Quantum bond vibrations in a C₂₀H₁₄ skeleton with three six-membered rings and one eight-membered ring

In a Su–Schrieffer–Heeger model without Coulomb terms, 20 π electrons in all, each of spin ½, move on 20 carbon atoms, bonded along 1–2–3–4–5–6–1, 4–12–13–14–15–16–11–12, 5–7–8–9–10–11, 14–20–19–18–17–15. The one-electron matrix h has −t on each of the 23 bonds, and each t is the coordinate of its own untruncated oscillator, with the potential (t − 1)²/κ and the quantum ω. In units of an unstrained bond's hopping, κ = 0.4 and ω = 0.1. Enclose the ground energy E, counted from the free oscillators' zero-point energy.

Bounds are rounded outwards (lower ones down, upper ones up), and both terms of a bond's energy are rounded so as to lower it. The tables' gaps come from the printed numbers.

At t = 1, det(x + h) = x²⁰ − 23x¹⁸ + 221x¹⁶ − 1162x¹⁴ + 3678x¹² − 7255x¹⁰ + 8903x⁸ − 6551x⁶ + 2646x⁴ − 484x² + 25. The occupied Hückel levels are −2.462, −2.186, −1.832, −1.653, −1.387, −1.219, −1.168, −0.933, −0.584, −0.285, which before rounding give −27.420. A Lewis structure that doubles 1–6, 2–3, 4–5, 7–8, 9–10, 11–16, 12–13, 14–20, 15–17, 18–19, at t = 1.4, gives E ≤ −10·2.4 = −24.

At any geometry the electrons' energy is at least −tr|X|, with X = h − μ, and tr|X| ≤ tr(A + XA⁻¹X)/2 for every matrix A > 0. That is quadratic in the t's, so H lies above a set of softened harmonic oscillators. For μ = 0 and a diagonal A, each atom adds −A/2. A bond gains −ct², with c the mean of 1/A on its two atoms, and its ground energy is −c/(1 − κc) + (ω/2)(√(1 − κc) − 1).
A = 1.9, as in McClelland's bound, gives E ≥ −20·0.95 − 23(0.6667 + 0.0056) = −34.4629. Better, take A = 1.8 on the 14 atoms with two bonds and 2.2 on the six atoms with three bonds:
nine bonds of type 2–2: c = 5/9, 1 − κc = 7/9, energy −0.7143 − 0.006
ten bonds of type 2–3: c = 50/99, 1 − κc = 79/99, energy −0.633 − 0.0054
four bonds of type 3–3: c = 5/11, 1 − κc = 9/11, energy −0.5556 − 0.0048
So E ≥ −(14·1.8 + 6·2.2)/2 − 9·0.7203 − 10·0.6384 − 4·0.5604 = −34.3083.

From above, relaxing the bonds to t = 1 + κp, with p the bond order, moves the levels to −3.01, −2.70, −2.28, −2.06, −1.73, −1.51, −1.44, −1.17, −0.77, −0.45, at an elastic cost of 3.424. From the unrounded levels, that determinant gives E ≤ −30.824, and mixing in states with one phonon and one electron–hole pair gives E ≤ −30.871 (60 ms). The unrounded levels' HOMO–LUMO gap goes from 0.570 to 0.909. The tables give upper minus lower bound relative to the upper bound's gain over Hückel, here 3.451. The choice A = |X|, with μ at the Fermi level, makes the inequality exact at one geometry. At the relaxed one its diagonal is 1.67, 1.66, 1.64, 1.89, 1.93, 1.63, 1.55, 1.62, 1.62, 1.55, 1.94, 1.90, 1.57, 1.96, 1.97, 1.55, 1.62, 1.68, 1.67, 1.62. The first two rows are worked above, and each later bound is a separate certificate with a full matrix A.
A | E ≥ | gap
a number | −34.4629 | 104%
by number of bonds | −34.3083 | 100%
|X| with every t ≈ 1.24 | −31.138 | 7.7%
|X| at the relaxed geometry | −31.023 | 4.4%
optimized (20 ms) | −31.021 | 4.3%

At the relaxed geometry the comparison potential touches the true one and is convex, so for classical nuclei that geometry is the global minimum (to 10⁻⁶ in energy). The optimized A leaves frequencies of 0.70 to 0.90 times ω. Against the determinant it loses 0.197, 1.1% of that in the potential's minimum and 98.9% in zero-point energy, while the phonon admixture gains 0.047. Uncertified:
bonds | Hückel p | relaxed t | mean t in the lower bound
1–2 | 0.66 | 1.26 | 1.26
1–6 | 0.66 | 1.27 | 1.27
2–3 | 0.65 | 1.26 | 1.26
3–4 | 0.64 | 1.26 | 1.26
4–5 | 0.55 | 1.23 | 1.22
4–12 | 0.36 | 1.13 | 1.14
5–6 | 0.62 | 1.25 | 1.25
5–7, 10–11 | 0.43 | 1.15 | 1.16
7–8, 9–10 | 0.79 | 1.33 | 1.32
8–9 | 0.49 | 1.17 | 1.18
11–12 | 0.49 | 1.20 | 1.19
11–16 | 0.68 | 1.28 | 1.28
12–13, 17–18, 19–20 | 0.71 | 1.29 | 1.29
13–14 | 0.53 | 1.21 | 1.21
14–15 | 0.52 | 1.21 | 1.21
14–20, 15–17 | 0.57 | 1.22 | 1.22
15–16 | 0.54 | 1.21 | 1.21
18–19 | 0.61 | 1.24 | 1.24

one change | range of relaxed t | E ≥, relaxed A | E ≥, optimized A | E ≤ | gap
ω = 0.03 | as above | −30.884 | −30.884 | −30.839 | 1.3%
ω = 0.3 | as above | −31.419 | −31.401 | −30.953 | 13%
ω = 0.5 | as above | −31.816 | −31.768 | −31.022 | 21%
ω = 1 | as above | −32.806 | −32.638 | −31.159 | 40%
κ = 0.1 | 1.04 to 1.08 | −28.325 | −28.325 | −28.281 | 5.1%
κ = 0.2 | 1.07 to 1.16 | −29.226 | −29.225 | −29.143 | 4.8%
κ = 0.3 | 1.10 to 1.25 | −30.125 | −30.124 | −30.007 | 4.5%
κ = 1.2 | 1.34 to 2.07 | −38.189 | −38.184 | −37.843 | 3.3%
κ = 1.5 | 1.41 to 2.36 | −40.884 | −40.878 | −40.483 | 3.0%